N-representability conditions along a potential curve: starting from two C–H σ bonds of thioketene

We compare three geometries.
A. Thioketene (C₂H₂S, SMILES C=C=S, with its heavy atoms numbered from the left). Bond lengths in Å: C1–H4, C1–H5 1.08.
B. Thioketene, with its C1–H5 bond stretched from 1.08 to 1.55 Å. Bond lengths in Å: C1–H4 1.08.
C. Thioketene, with its C1–H5 bond stretched from 1.08 to 2.25 Å. Bond lengths in Å: C1–H4 1.08.

We keep 4 electrons in 4 localized RHF/6-31G* orbitals, and freeze the other 26. Filled in the mean field: 1 = σ(C1–H4), 2 = σ(C1–H5). Empty: 3 = σ*(C1–H5), 4 = σ*(C1–H4).

H = Σ h_pq E_pq + ½ Σ (pq|rs)(E_pq E_rs − δ_qr E_ps), where E_pq = a_p†a_q + b_p†b_q, and a and b annihilate up and down electrons. Our bounds are for this finite model, defined by these rounded integrals, with h_pq = h_qp, (pq|rs) = (qp|rs) = (rs|pq) and all others zero. Repulsion integrals under 12 were replaced by their mean field. All energies are in millihartree. H leaves out the nuclear repulsion and the frozen electrons' energy, which change with the geometry, so only the gaps can be compared between geometries. Each integral is given at A/B/C.
h11 = −2190/−2138/−2085, h22 = −2189/−1795/−1479, h33 = −1286/−1381/−1324, h44 = −1285/−1207/−1142, h12 = −133/−96/−34, h13 = −53/−50/−38, h14 = −177/−165/−139, h23 = −177/−204/−235, h24 = −53/−40/−39, h34 = −48/−54/−59
(11|11) = 685/692/694, (11|22) = 404/365/331, (11|33) = 409/376/344, (11|44) = 639/642/643, (22|22) = 684/534/417, (22|33) = 639/533/435, (22|44) = 409/360/319, (33|33) = 649/573/484, (33|44) = 413/372/333, (44|44) = 649/651/653
(12|12) = 17/17/21, (13|13) = 20/19/21, (14|14) = 154/153/152, (23|23) = 154/158/162, (24|24) = 20/16/16, (34|34) = 20/18/17
(11|12) = 20/0/−15, (11|14) = 0/13/22, (11|23) = 97/111/127, (11|24) = 26/28/30, (22|12) = 20/26/24, (22|13) = 26/25/19, (22|14) = 96/76/59, (33|12) = 14/23/25, (33|13) = 21/22/19, (33|14) = 99/85/72, (33|23) = −17/−12/0, (44|12) = 14/0/−19, (44|14) = −17/−17/−17, (44|23) = 100/111/123, (44|24) = 21/24/28
(12|13) = 16/17/20, (12|14) = 0/15/21, (12|24) = 16/0/0, (12|34) = 14/12/0, (13|14) = 0/0/13, (13|24) = 13/0/0, (13|34) = 17/14/12, (14|23) = 39/41/41, (14|24) = 0/0/−17, (24|34) = 17/15/14

We want one set of conditions that bounds the energy E of the lowest singlet well at all three geometries. Which are needed where? The variational 2-RDM (two-electron reduced density matrix) lower bound, or bootstrap, is a semidefinite program. Its unknowns are the one- and two-body moments (expectation values), and it minimizes ⟨H⟩ under conditions that the true state meets. The moments that it finds, the minimizer, need not be those of any state. They can be taken real, and averaged over spin rotations. We start with the sum rules ⟨N⟩ = 4, ⟨E_pq N⟩ = 4⟨E_pq⟩ and ⟨S²⟩ = 0, and with ⟨O†O⟩ ≥ 0 for every O that removes two electrons (the P condition), adds two (Q) or moves one (G). At each step we try further conditions, going on to larger ones, up to a limit, if none gains much. We shortlist them by their results, and from that list keep the cheapest that lowers the largest gap at least half as much as the best.

For orbital 1, say, α1 = a1†a1, β1 = b1†b1, α1′ = 1 − α1, n1 = E11, m1 = 2 − n1, S1 is its spin, and z1 and s1 project on zero and single occupation. Numbers are computed in floating point unless they are called proved. Proved bounds are rounded outwards. Unproved energies and gains can be off by 1 in their last digit, as we round them so that they add up. Working uses the printed numbers, an expectation value given without working uses the unrounded moments, and a 0 may be a small number rounded.

The upper bounds come from trial states. Their main configurations are given as the number of electrons in each orbital, with their weights rounded down.
At A, the lowest singlet eigenvector is at −5835.610, with 2200 98.4%, 2020 0.71%, 0202 0.71%, 1111 0.09%.
At B, the lowest singlet eigenvector is at −5256.616, with 2200 96.4%, 2020 2.6%, 0202 0.66%, 1111 0.14%, 0022 0.02%.
At C, the lowest singlet eigenvector is at −4805.650, with 2200 89.0%, 2020 9.9%, 0202 0.61%, 2011 0.10%, 1111 0.10%, 0022 0.07%.

Step 1. P, Q and G leave gaps of 1.008, 0.717 and 0.574.

We look at A. We show a few of the moments, rounded, in units of 10⁻⁵. We mostly pick ones that differ a lot from the trial state's, or that a test below depends on.
moment | meaning | trial state | minimizer
z1 | σ(C1–H4) empty | 723 | 778
z2 | σ(C1–H5) empty | 726 | 781
m1m2 | holes in σ(C1–H4) times holes in σ(C1–H5) | 127 | 371
n3n4 | electrons in σ*(C1–H5) times electrons in σ*(C1–H4) | 122 | 371
S1·S3 | spin correlation of σ(C1–H4) and σ*(C1–H5) | 24 | 34
E32² | a pair from σ(C1–H5) to σ*(C1–H5) | −16902 | −17417
E41² | a pair from σ(C1–H4) to σ*(C1–H4) | −16868 | −17384
Against the trial state, the minimizer changes the terms of H that move no electrons by +0.93. Among the others, it saves most on moving a pair from σ(C1–H4) to σ*(C1–H4) (−0.80), then a pair from σ(C1–H5) to σ*(C1–H5) (−0.79).
With K = n3 + n4 electrons excited, ⟨K(K − 1)⟩/⟨K⟩ would be 1 for double excitations alone. It is 1.02 in the trial state and 1.20 in the minimizer, whose excitations come in larger bunches.

To find the numbered tests, we scan thousands of simple inequalities at the minimizer, and pick a few that it breaks, favouring short ones with a large estimated gain.

(1) The spin of σ*(C1–H5) can couple to σ(C1–H4) only while that holds one electron, and S1·S3 is −¾ in a singlet and ¼ in a triplet. So S1·S3 ≤ ¼ s1.
⟨¼ s1 − S1·S3⟩ = ¼(47) − 34 = −22.25, which is impossible. The trial state gives 2.

Erdahl's T2 condition is ⟨O†O + OO†⟩ ≥ 0 for any sum O of products of a creator followed by two annihilators. The three-body terms cancel.
(2) This tests the amplitude for moving two electrons from σ(C1–H4) and σ*(C1–H5) to σ(C1–H5) and σ*(C1–H4) with the T2 operators u = b2†a2a3, v = b2†a1a4 and w = b1†a2a4, writing (u,v) for ⟨u†v + vu†⟩.
(u,u) = ⟨α2β2′α3 + α2′β2α3′⟩ = ⟨α2′ − α2′β2′ − α2′α3 + β2′α3⟩ = 805 − 781 − 804 + 781 = 1
(v,v) = ⟨α1β2′α4 + α1′β2α4′⟩ = ⟨α1′ − α1′β2′ − α1′α4 + β2′α4⟩ = 802 − 105 − 801 + 105 = 1
(w,w) = ⟨β1′α2α4 + β1α2′α4′⟩ = ⟨α2′ − β1′α2′ + β1′α4 − α2′α4⟩ = 805 − 105 + 778 − 82 = 1396
(u,v) = ⟨a1†a4†a3a2⟩ = −1
(u,w) = ⟨−a4†b2†b1a3⟩ = 219
(v,w) = ⟨−a2†b2†b1a1⟩ = −220
For O = 4u − 3v − w, (O,O) = 16(1) + 9(1) + 1396 − 24(−1) − 8(219) + 6(−220) = −1627, which is impossible. The trial state gives 150.

We look at B. The unit is now 10⁻⁴.
moment | meaning | trial state | minimizer
m1m2 | holes in σ(C1–H4) times holes in σ(C1–H5) | 25 | 57
n3n4 | electrons in σ*(C1–H5) times electrons in σ*(C1–H4) | 25 | 57
E21² | a pair from σ(C1–H4) to σ(C1–H5) | 39 | 98
E42² | a pair from σ(C1–H5) to σ*(C1–H4) | −121 | −393
E31E42 | electrons from σ(C1–H4) to σ*(C1–H5) and from σ(C1–H5) to σ*(C1–H4) | 328 | 113
Against the trial state, the minimizer changes the terms of H that move no electrons by +0.78. Among the others, it saves most on moving two electrons from σ(C1–H4) and σ(C1–H5) to σ*(C1–H5) and σ*(C1–H4) (−0.53), then a pair from σ(C1–H5) to σ*(C1–H4) (−0.44), then a pair from σ(C1–H4) to σ*(C1–H5) (−0.42).

(3) This tests the amplitude for moving a pair from σ(C1–H4) to σ(C1–H5) with the T2 operators u = b1†a2a3, v = b1†a1a4 and w = b2†a1a3.
(u,u) = ⟨β1′α2α3 + β1α2′α3′⟩ = ⟨α2′ − β1′α2′ + β1′α3 − α2′α3⟩ = 284 − 16 + 17 − 284 = 1
(v,v) = ⟨α1β1′α4 + α1′β1α4′⟩ = ⟨α1′ − α1′β1′ − α1′α4 + β1′α4⟩ = 81 − 74 − 80 + 74 = 1
(w,w) = ⟨α1β2′α3 + α1′β2α3′⟩ = ⟨α1′ − α1′β2′ − α1′α3 + β2′α3⟩ = 81 − 16 − 13 + 278 = 330
(u,v) = ⟨a1†a4†a3a2⟩ = 0
(u,w) = ⟨−a2†b2†b1a1⟩ = −49
(v,w) = ⟨−a4†b2†b1a3⟩ = 24
For O = 7u − 5v + w, (O,O) = 49(1) + 25(1) + 330 − 70(0) + 14(−49) − 10(24) = −522, which is impossible. The trial state gives 101.

We look at C.
moment | meaning | trial state | minimizer
m1 | holes in σ(C1–H4) | 159 | 167
n3 | electrons in σ*(C1–H5) | 2037 | 2032
n4 | electrons in σ*(C1–H4) | 169 | 176
E43² | a pair from σ*(C1–H5) to σ*(C1–H4) | 57 | 149
E41E32 | electrons from σ(C1–H4) to σ*(C1–H4) and from σ(C1–H5) to σ*(C1–H5) | −615 | −716
Against the trial state, the minimizer changes the terms of H that move no electrons by +0.51. Among the others, it saves most on moving two electrons from σ(C1–H4) and σ(C1–H5) to σ*(C1–H5) and σ*(C1–H4) (−0.83), then a pair from σ(C1–H4) to σ*(C1–H5) (−0.48), then a pair from σ(C1–H5) to σ*(C1–H4) (−0.37).

(4) This tests the amplitude for moving a pair from σ*(C1–H5) to σ*(C1–H4) with the T2 operators u = b4†a2a3, v = b4†a2a4 and w = b3†a2a4.
(u,u) = ⟨α2α3β4′ + α2′α3′β4⟩ = ⟨α3 − α2′α3 + α2′β4 − α3β4⟩ = 2
(v,v) = ⟨α2α4β4′ + α2′α4′β4⟩ = ⟨α4 − α2′α4 + α2′β4 − α4β4⟩ = 12
(w,w) = ⟨α2β3′α4 + α2′β3α4′⟩ = ⟨α4 + α2′β3 − α2′α4 − β3α4⟩ = 1064
(u,v) = ⟨a4†a3 − a4†a3α2′ − a4†a3β4⟩ = 0
(u,w) = ⟨−a4†b4†b3a3⟩ = −74
(v,w) = ⟨b4†b3α2′ − b4†b3α4⟩ = 64
For O = 13u − 5v + w, (O,O) = 169(2) + 25(12) + 1064 − 130(0) + 26(−74) − 10(64) = −862, which is impossible. The trial state gives 206.

T1 is like T2, but for products of three annihilators. Braces limit O to some orbitals. Three sets in braces give the orbitals for each of O's three factors. Doublet or quartet limits O to that spin.
A condition's cost is its number of Lagrange multipliers: one for an equation or inequality, and r(r + 1)/2 for each spin block with r rows, which makes 424 for P, Q and G. Its gain is the rise in the bound when we add it and solve again.
To search for good orbitals for a type of condition, we estimate the gains of many choices at one geometry, solve with up to three of the most promising, and list the best at that geometry. Other candidates may just take the orbitals of a numbered test. In all we solve with 17 conditions, and list 12.
condition | cost | gain at A | gain at B | gain at C | largest gap
(1) alone | 1 | 0.022 | 0.003 | 0.000 | 0.986
(2) alone | 1 | 0.678 | 0.045 | 0.000 | 0.672
T1 on {1,2} | 3 | 0.000 | 0.000 | 0.000 | 1.008
doublet T1 on {3}{4}{1,3} | 6 | 0.027 | 0.009 | 0.000 | 0.981
doublet T1 on {2}{3}{3,4} | 6 | 0.024 | 0.021 | 0.000 | 0.984
(3) with any coefficients | 6 | 0.789 | 0.335 | 0.000 | 0.574
(4) with any coefficients | 6 | 0.128 | 0.181 | 0.092 | 0.880
(1) for every choice of orbitals | 12 | 0.041 | 0.009 | 0.000 | 0.967
(2) for every choice of orbitals | 24 | 0.706 | 0.045 | 0.000 | 0.672
T2 on {2,3}†{1}{1,4} | 24 | 0.318 | 0.030 | 0.002 | 0.690
(4) for every choice of orbitals | 24 | 0.139 | 0.087 | 0.079 | 0.869
T2 on {1}†{1}{2,3,4} | 27 | 0.004 | 0.001 | 0.014 | 1.004
We keep (2) alone, and the gaps become 0.330, 0.672 and 0.574.

Step 2. The largest gap is at B. The unit is now 10⁻⁵.
moment | meaning | trial state | minimizer
m1m2 | holes in σ(C1–H4) times holes in σ(C1–H5) | 250 | 433
m1n4 | holes in σ(C1–H4) times electrons in σ*(C1–H4) | 2908 | 3051
n3n4 | electrons in σ*(C1–H5) times electrons in σ*(C1–H4) | 248 | 431
E21² | a pair from σ(C1–H4) to σ(C1–H5) | 388 | 932
E41E32 | electrons from σ(C1–H4) to σ*(C1–H4) and from σ(C1–H5) to σ*(C1–H5) | −7650 | −8356

(5) This tests the amplitude for moving a pair from σ(C1–H4) to σ(C1–H5) with the T1 operators u = a1b1a4 and v = a2b2a4.
(u,u) = ⟨α1β1α4 + α1′β1′α4′⟩ = ⟨α4 + α1′β1′ − α1′α4 − β1′α4⟩ = 801 + 731 − 798 − 728 = 6
(v,v) = ⟨α2β2α4 + α2′β2′α4′⟩ = ⟨α4 + α2′β2′ − α2′α4 − β2′α4⟩ = 801 + 2780 − 101 − 120 = 3360
(u,v) = ⟨a2†b2†b1a1⟩ = 466
For O = 11u − v, (O,O) = 121(6) + 3360 − 22(466) = −6166, which is impossible. The trial state gives 933.

We can ask that a few orbitals have a positive reduced density matrix, with only the electron numbers and spins that the other orbitals can complete. Its higher moments are new unknowns, shared with any other condition on those orbitals.
We solve with 14 conditions, and list 7.
condition | cost | gain at A | gain at B | gain at C | largest gap
T1 on {1,2} | 3 | 0.000 | 0.000 | 0.000 | 0.672
T1 on {4}{1,2}{1,2} | 11 | 0.001 | 0.186 | 0.000 | 0.574
density matrix of {1,4} | 15 | 0.000 | 0.000 | 0.000 | 0.672
doublet T1 on {4}{1,2}{1,2,4} | 21 | 0.020 | 0.208 | 0.000 | 0.574
(5) for every choice of orbitals | 24 | 0.027 | 0.219 | 0.015 | 0.559
T2 on {1,2,3}†{1}{4} | 27 | 0.000 | 0.001 | 0.001 | 0.671
doublet T1 on {3}{3,4}{1,2,3} | 28 | 0.132 | 0.193 | 0.036 | 0.538
We keep T1 on {4}{1,2}{1,2}, and the gaps become 0.329, 0.486 and 0.574.

Step 3. The largest gap is at C. The unit is now 10⁻⁴.
moment | meaning | trial state | minimizer
m1 | holes in σ(C1–H4) | 159 | 167
n4 | electrons in σ*(C1–H4) | 169 | 176
m1n4 | holes in σ(C1–H4) times electrons in σ*(C1–H4) | 298 | 313
E43² | a pair from σ*(C1–H5) to σ*(C1–H4) | 57 | 149
E41E32 | electrons from σ(C1–H4) to σ*(C1–H4) and from σ(C1–H5) to σ*(C1–H5) | −615 | −716

(6) This tests the amplitude for moving a pair from σ*(C1–H5) to σ*(C1–H4) with the T1 operators u = a1a4b4 and v = a1a3b3.
(u,u) = ⟨α1α4β4 + α1′α4′β4′⟩ = ⟨α1′ − α1′α4 − α1′β4 + α4β4⟩ = 83 − 81 − 76 + 76 = 2
(v,v) = ⟨α1α3β3 + α1′α3′β3′⟩ = ⟨α1′ − α1′α3 − α1′β3 + α3β3⟩ = 83 − 13 − 13 + 1006 = 1063
(u,v) = ⟨a4†b4†b3a3⟩ = 74
For O = 17u − v, (O,O) = 289(2) + 1063 − 34(74) = −875, which is impossible. The trial state gives 834. Mixing in 875/1709 ≈ 51% of the trial state would repair it, so alone it can close at most that much of the gap.

(7) This tests the amplitude for moving a pair from σ*(C1–H5) to σ*(C1–H4) with the T2 operators u = b4†a2a3, v = b3†a2a3 and w = b3†a2a4.
(u,u) = ⟨α2α3β4′ + α2′α3′β4⟩ = ⟨α3 − α2′α3 + α2′β4 − α3β4⟩ = 1016 − 1014 + 17 − 17 = 2
(v,v) = ⟨α2α3β3′ + α2′α3′β3⟩ = ⟨α3 − α2′α3 + α2′β3 − α3β3⟩ = 1016 − 1014 + 1010 − 1006 = 6
(w,w) = ⟨α2β3′α4 + α2′β3α4′⟩ = ⟨α4 + α2′β3 − α2′α4 − β3α4⟩ = 88 + 1010 − 17 − 17 = 1064
(u,v) = ⟨b4†b3α2′ − b4†b3α3⟩ = 74 − 72 = 2
(u,w) = ⟨−a4†b4†b3a3⟩ = −74
(v,w) = ⟨a4†a3 − a4†a3α2′ − a4†a3β3⟩ = 83 − 72 − 72 = −61
For O = 13u + 4v + w, (O,O) = 169(2) + 16(6) + 1064 + 104(2) + 26(−74) + 8(−61) = −706, which is impossible. The trial state gives 431.

T2′ extends T2 by letting each of its two squares add its own single annihilators, on any of the same orbitals, to O.
We solve with 22 conditions, and list 11. From a long list like this one we also drop some at random, but never the best of all at that geometry.
condition | cost | gain at A | gain at B | gain at C | largest gap
(6) alone | 1 | 0.013 | 0.071 | 0.044 | 0.530
T1 on {1,2} | 3 | 0.000 | 0.000 | 0.000 | 0.574
(7) with any coefficients | 6 | 0.016 | 0.072 | 0.064 | 0.510
quartet T1 | 10 | 0.000 | 0.000 | 0.000 | 0.574
doublet T1 on {1}{3,4}{3,4} | 10 | 0.021 | 0.080 | 0.097 | 0.477
(7) for every choice of orbitals | 24 | 0.022 | 0.061 | 0.054 | 0.520
T1 on {1,3,4} | 37 | 0.058 | 0.111 | 0.111 | 0.463
T1 on {2,3,4} | 37 | 0.037 | 0.047 | 0.104 | 0.470
T2′ on {1,2} | 81 | 0.000 | 0.000 | 0.000 | 0.574
T2′ on {2,3,4}†{2}{3,4} | 192 | 0.030 | 0.093 | 0.120 | 0.454
doublet T1 | 210 | 0.302 | 0.432 | 0.543 | 0.054
We keep doublet T1, and the gaps become 0.027, 0.054 and 0.031.

The non-parallelity error, the largest gap less the smallest, has gone from 0.434 to 0.027. For comparison, P, Q and G would leave 0.027, 0.054 and 0.031 with all of T1 at a cost of 220, or 0.001, 0.000 and 0.000 with all of T2′ at a cost of 2928.

For the conditions that we kept, the Lagrange multipliers write H as a constant plus terms with nonnegative expectation values (a sum-of-squares certificate, too long to print). Rounding them and the trial states, checking in exact arithmetic and rounding the result outwards proves −5835.638 ≤ E(A) ≤ −5835.610, −5256.671 ≤ E(B) ≤ −5256.616 and −4805.681 ≤ E(C) ≤ −4805.649.
Evaluating the certificate in the trial state shows where the remaining gap at B is, rounded so as to add up: 0.001 in P, 0.001 in Q, 0.050 in G and 0.002 in doublet T1. The other conditions have under 0.001 each.